Testing the pair occupations of five fermion modes

Let pᵢ = ⟨nᵢ⟩ and pᵢⱼ = ⟨nᵢnⱼ⟩, in percent. Does any state, with any mixture of particle numbers, have these values?
  (a) p₁ = 44, p₂ = 46, p₃ = 48, p₄ = 46, p₅ = 36, p₁₂ = 18, p₁₃ = 22, p₁₄ = 14, p₁₅ = 8, p₂₃ = 18, p₂₄ = 20, p₂₅ = 4, p₃₄ = 24, p₃₅ = 30, p₄₅ = 10
  (b) p₁ = 40, p₂ = 35, p₃ = 40, p₄ = 25, p₅ = 60, p₁₂ = 0, p₁₃ = 10, p₁₄ = 0, p₁₅ = 25, p₂₃ = 25, p₂₄ = 0, p₂₅ = 25, p₃₄ = 0, p₃₅ = 25, p₄₅ = 20
  (c) p₁ = 88, p₂ = 56, p₃ = 50, p₄ = 100, p₅ = 46, p₁₂ = 44, p₁₃ = 50, p₁₄ = 88, p₁₅ = 46, p₂₃ = 16, p₂₄ = 56, p₂₅ = 16, p₃₄ = 50, p₃₅ = 20, p₄₅ = 46
  (d) p₁ = 45, p₂ = 55, p₃ = 55, p₄ = 55, p₅ = 35, p₁₂ = 15, p₁₃ = 35, p₁₄ = 35, p₁₅ = 0, p₂₃ = 35, p₂₄ = 35, p₂₅ = 20, p₃₄ = 55, p₃₅ = 20, p₄₅ = 20

(a) A two-body density matrix must obey the N-representability conditions D, G and Q. Their diagonal parts say that a pair's four outcomes have nonnegative probabilities, pᵢⱼ, pᵢ − pᵢⱼ, pⱼ − pᵢⱼ and 100 − pᵢ − pⱼ + pᵢⱼ:
modes | both | first only | second only | neither
1 2 | 18 | 26 | 28 | 28
1 3 | 22 | 22 | 26 | 30
1 4 | 14 | 30 | 32 | 24
1 5 | 8 | 36 | 28 | 28
2 3 | 18 | 28 | 30 | 24
2 4 | 20 | 26 | 26 | 28
2 5 | 4 | 42 | 32 | 22
3 4 | 24 | 24 | 22 | 30
3 5 | 30 | 18 | 6 | 46
4 5 | 10 | 36 | 26 | 28
For three modes, the unknown ⟨nᵢnⱼnₖ⟩ cancels between opposite outcomes. All three agree with probability 100 − pᵢ − pⱼ − pₖ + pᵢⱼ + pᵢₖ + pⱼₖ (the T1 condition), and i alone differs with pᵢ − pᵢⱼ − pᵢₖ + pⱼₖ (T2):
modes | agree | each alone differs
1 2 3 | 20 | 22, 32, 26
1 2 4 | 16 | 32, 22, 30
1 2 5 | 4 | 22, 32, 42
1 3 4 | 22 | 32, 16, 30
1 3 5 | 32 | 44, 4, 20
1 4 5 | 6 | 32, 30, 32
2 3 4 | 22 | 32, 26, 20
2 3 5 | 22 | 54, 4, 20
2 4 5 | 6 | 32, 20, 42
3 4 5 | 34 | 4, 42, 20

All pass. But X = n₁ + n₂ − n₃ + n₄ + 2n₅ − 1 is a whole number, so X(X − 1)/2 ≥ 0. As n² = n, its mean in percent would be
  100 − p₁ − p₂ + 2p₃ − p₄ − p₅ + p₁₂ − p₁₃ + p₁₄ + 2p₁₅ − p₂₃ + p₂₄ + 2p₂₅ − p₃₄ − 2p₃₅ + 2p₄₅ = 100 − 44 − 46 + 96 − 46 − 36 + 18 − 22 + 14 + 16 − 18 + 20 + 8 − 24 − 60 + 20 = −4,
so no state has these values.

(b) For pairs:
modes | both | first only | second only | neither
1 2 | 0 | 40 | 35 | 25
1 3 | 10 | 30 | 30 | 30
1 4 | 0 | 40 | 25 | 35
1 5 | 25 | 15 | 35 | 25
2 3 | 25 | 10 | 15 | 50
2 4 | 0 | 35 | 25 | 40
2 5 | 25 | 10 | 35 | 30
3 4 | 0 | 40 | 25 | 35
3 5 | 25 | 15 | 35 | 25
4 5 | 20 | 5 | 40 | 35
For triples:
modes | agree | each alone differs
1 2 3 | 20 | 55, 20, 5
1 2 4 | 0 | 40, 35, 25
1 2 5 | 15 | 40, 35, 10
1 3 4 | 5 | 30, 30, 35
1 3 5 | 20 | 30, 30, 20
1 4 5 | 20 | 35, 30, 15
2 3 4 | 25 | 10, 15, 50
2 3 5 | 40 | 10, 15, 35
2 4 5 | 25 | 30, 30, 15
3 4 5 | 20 | 35, 30, 15

All pass. But X = 2n₁ + n₂ + n₃ + 2n₄ − n₅ − 1 is a whole number, so X(X − 1)/2 ≥ 0. Its mean in percent would be
  100 − p₁ − p₂ − p₃ − p₄ + 2p₅ + 2p₁₂ + 2p₁₃ + 4p₁₄ − 2p₁₅ + p₂₃ + 2p₂₄ − p₂₅ + 2p₃₄ − p₃₅ − 2p₄₅ = 100 − 40 − 35 − 40 − 25 + 120 + 20 − 50 + 25 − 25 − 25 − 40 = −15,
so no state has these values.

(c) For pairs:
modes | both | first only | second only | neither
1 2 | 44 | 44 | 12 | 0
1 3 | 50 | 38 | 0 | 12
1 4 | 88 | 0 | 12 | 0
1 5 | 46 | 42 | 0 | 12
2 3 | 16 | 40 | 34 | 10
2 4 | 56 | 0 | 44 | 0
2 5 | 16 | 40 | 30 | 14
3 4 | 50 | 0 | 50 | 0
3 5 | 20 | 30 | 26 | 24
4 5 | 46 | 54 | 0 | 0
For triples:
modes | agree | each alone differs
1 2 3 | 16 | 10, 46, 28
1 2 4 | 44 | 12, 44, 0
1 2 5 | 16 | 14, 42, 28
1 3 4 | 50 | 0, 38, 12
1 3 5 | 32 | 12, 26, 30
1 4 5 | 46 | 0, 12, 42
2 3 4 | 16 | 34, 40, 10
2 3 5 | 0 | 44, 30, 26
2 4 5 | 16 | 30, 14, 40
3 4 5 | 20 | 26, 24, 30

All pass, and a mixture of occupations has these values: 12% 01010, 10% 10011, 14% 10110, 20% 10111, 12% 11010, 16% 11011, 16% 11110.

(d) For pairs:
modes | both | first only | second only | neither
1 2 | 15 | 30 | 40 | 15
1 3 | 35 | 10 | 20 | 35
1 4 | 35 | 10 | 20 | 35
1 5 | 0 | 45 | 35 | 20
2 3 | 35 | 20 | 20 | 25
2 4 | 35 | 20 | 20 | 25
2 5 | 20 | 35 | 15 | 30
3 4 | 55 | 0 | 0 | 45
3 5 | 20 | 35 | 15 | 30
4 5 | 20 | 35 | 15 | 30
For triples:
modes | agree | each alone differs
1 2 3 | 30 | 30, 40, 0
1 2 4 | 30 | 30, 40, 0
1 2 5 | 0 | 50, 20, 30
1 3 4 | 70 | 30, 0, 0
1 3 5 | 20 | 30, 0, 50
1 4 5 | 20 | 30, 0, 50
2 3 4 | 60 | 40, 0, 0
2 3 5 | 30 | 20, 20, 30
2 4 5 | 30 | 20, 20, 30
3 4 5 | 50 | 0, 0, 50

All pass, and a mixture of occupations has these values: 15% 00001, 20% 01000, 20% 01111, 10% 10000, 20% 10110, 15% 11110.